Delsarte–Yudin bounds for 25 particles on the sphere S² with the dome-shaped repulsion max(0, 1 − (r/1.7)²)²

N = 25 classical particles lie on the unit sphere in ℝ³, and r is the chord between two. The energy E sums max(0, 1 − (r/1.7)²)² over all 300 pairs, and E₀ is its minimum. Particles may coincide.

Bounds are rounded outwards (lower ones down, upper ones up). Gaps and the slack on the trial come from the printed bounds, and shares of the slack are rounded so that they add up.

Write max(0, 1 − (r/1.7)²)² as f(t), with t = x·y = 1 − r²/2. The zonal polynomials of S² are P₁ = t, P₂ = (3t² − 1)/2, P₃ = (5t³ − 3t)/2, P₄ = (35t⁴ − 30t² + 3)/8, P₅ = (63t⁵ − 70t³ + 15t)/8, … By the addition theorem, each structure factor S_k = 1 + (2/25) Σ_pairs P_k(t) is a sum of squares. For h = Σ c_k P_k,
E = 312.5 c₀ − 12.5 h(1) + Σ_pairs (f − h) + 12.5 Σ_(k≥1) c_k S_k,
so E₀ ≥ 312.5 c₀ − 12.5 h(1) if h ≤ f and c₁, c₂, … ≥ 0. Numerically f = 0.241 + 0.461 P₁ + 0.276 P₂ + 0.0360 P₃ − 0.0206 P₄ + 0.00554 P₅ + 0.00306 P₆ + … The negative P₄ term rules out h = f.

Linear programs find h, and interval arithmetic proves h ≤ f. The dual optimum (uncertified) gives a particle w partners at each contact point t, and its first negative S_k shows the least degree worth trying next.
degree | t (w) with w ≥ 0.01 | f(t) | lower bound | next S_k ≤ −0.002 (k ≤ 30) | seconds
1 | −0.042 (24) | 0.078 | 23.3 | S₂ = −11 | 0.03
2 | −1 (6), 0.275 (18) | 0, 0.248 | 56.02 | S₃ = −11 | 0.04
3 | −1 (4.2), 0 (16.7), 1 (3.2) | 0, 0.095, 1 | 59.341 | – | 0.04

The best of 300 descents puts the particles on 6 sites, to within r = 0.02: 1 site holding 5 and 5 sites holding 4. Pairs of sites lie at t = −1 (×1), −0.997 (×2), −0.035 (×4), 0.001 (×4), 0.035 (×4). Its S_k start 0.0075, 0.042, 0.14, 14, 0.063, 3.1. Its verified energy gives 59.341 ≤ E₀ ≤ 59.606. Random positions average 72.25, so the correlation energy (the amount that the upper bound saves) is 12.64. Relative to the correlation energy, the gap is 287% at degree 1, 28% at 2 and 2.1% at 3.

A short certificate is exactly
h = 0.2298 + 0.47 P₁ + 0.27 P₂ + 0.03 P₃,
with h ≤ f proved on 11 subintervals. It has h(1) = 0.9998 against f(1) = 1, so E₀ ≥ 59.315. Its slack on the trial is 0.291. From unrounded values, the S_k supply 82.1% of that, including S₁ (15.2%), S₂ (49.3%) and S₃ (17.6%). The table shares out the rest, assigning the trial's pairs to the nearest local minimum of f − h.
t | P₁, P₂, P₃ | f | h | pairs | share of slack
−1 | −1, 1, −1 | 0 | −0.0002 | 52 | 8.0%
−0.008 | −0.008, −0.5, 0.012 | 0.0915 | 0.0914 | 208 | 7.2%
1 | 1, 1, 1 | 1.0000 | 0.9998 | 40 | 2.7%

The same h gives E₀ ≥ 0.1149N² − 0.4999N for every N.
N | lower | trial's sites × occupancy | upper
23 | 49.284 | 5×4 + 1×3 | 49.548
24 | 54.1848 | 6×4 | 54.2090
25 | 59.315 | 1×5 + 5×4 | 59.606
26 | 64.675 | 2×5 + 4×4 | 65.087
27 | 70.264 | 3×5 + 3×4 | 70.653

Must particles come close? If all pairs have r ≥ r₀, h ≤ f is only needed there, and degree 30 gives E ≥ 59.353 for r₀ = 0.05, E ≥ 59.423 for r₀ = 0.1 and E ≥ 59.756 for r₀ = 0.2. The last exceeds the upper bound, so every ground state has a pair with r < 0.2.